The transverse-field Ising model on a 7-site fragment of the body-centred cubic lattice, at Γ = 4

With Pauli matrices on 7 sites, H = C − Γ Σ Xᵢ and C = Σ J ZᵢZⱼ over 8 bonds:
J = 2 on 1–2, 5–7
J = 1 on 2–3, 2–4, 3–5, 4–5
J = −1 on 3–6, 4–6
Bound the lowest energy E₀.

Bounds are rounded outwards (lower ones down, upper ones up), and the values g(b) are rounded down before they are summed. Errors come from the printed bounds.

C is least, −10, in 2 configurations, such as {2,5} down. So −10 − 7×4 = −38 ≤ E₀ ≤ −28, the energy with every X = 1. Give each site half of its bonds' energy, of size at most ½Σ|J|. Xᵢ anticommutes with that, so E₀ ≥ −3×√(4² + 1²) − 2×√(4² + 1.5²) − 2×√(4² + 2²) ≥ −29.858.

No off-diagonal element is positive, so E₀ ≥ min Hψ/ψ over configurations, for any ψ > 0 (Barta). Take ψ = r^(C/2) with r = 0.8853. If flipping site i raises C by 2bᵢ, then Hψ/ψ = Σ g(bᵢ) with g(b) = −b/2 − 4×0.8853ᵇ, which is at least −4.458 at b = 4, −4.276 at 3, −4.136 at 2, −4.042 at 1, −4 at 0, −4.019 at −1, −4.104 at −2, −4.265 at −3, −4.512 at −4. The worst configuration at each value of C:
C | configurations | down spins of the worst | Hψ/ψ
−10 | 2 | {2,5} | 2g(4) + 2g(3) + 3g(2) ≥ −29.876
−6 | 10 | {1,2,5} | g(4) + 2g(3) + 2g(2) + g(0) + g(−2) ≥ −29.386
−4 | 16 | {2,3,5} | g(3) + 4g(2) + g(0) + g(−3) ≥ −29.085
−2 | 20 | {2} | g(4) + 2g(2) + 2g(1) + g(−2) + g(−4) ≥ −29.43
0 | 32 | {1,2,3,5} | g(3) + 2g(2) + g(0) + 2g(−2) + g(−3) ≥ −29.021
2 | 20 | {2,6} | g(4) + g(2) + 2g(−1) + 2g(−2) + g(−4) ≥ −29.352
4 | 16 | {3,6} | g(3) + g(0) + 4g(−2) + g(−3) ≥ −28.957
6 | 10 | {} | g(2) + 2g(−1) + 2g(−2) + 2g(−4) ≥ −29.406
10 | 2 | {6} | 3g(−2) + 2g(−3) + 2g(−4) ≥ −29.866
So Barta's bound is E₀ ≥ −29.876.

The eigenvector certifies −28.89409 ≤ E₀ ≤ −28.89408. It has mean X ≈ 0.97, and weight ≈ 0.057 on the 2 minima of C. Optimized Barta and Rayleigh bounds, with sizes counted after symmetry, and errors from that upper end relative to the 0.89408 that it gains below −28:
  log ψ ∝ C (1 parameter): −29.869 (109%) and −28.883 (1.2%)
  a weight per bond (3 parameters): −29.825 (104%) and −28.8844 (1.1%)
  + ZᵢZⱼ at distance 2 (7 parameters): −29.006 (13%) and −28.89379 (0.032%)
  + all ZᵢZⱼ (10 parameters): −28.930 (4.0%) and −28.89405 (<0.01%)
  + any function of each bᵢ (12 parameters): −28.906 (1.3%) and −28.89408 (<0.01%)
Minimizing ⟨H⟩ subject only to ⟨O†O⟩ ≥ 0 needs no enumeration. It gives −28.910 (1.8%; 34 moments) with O spanned by 1 and single Paulis, −28.910 (1.8%; 51 moments) with bond ZZ too and −28.89416 (<0.01%; 182 moments, 0.1 s) with all bond strings.

The two simple lower bounds at other fields, each retuned:
Γ | anticommutation ≥ | r | Barta ≥ | E₀ ≤
0.25 | −10.17 | 0.46 | −10.23 | −10.08
1 | −12.33 | 0.678 | −12.43 | −11.37
3 | −23.41 | 0.8525 | −23.43 | −22.21
10 | −70.77 | 0.9514 | −70.78 | −70.35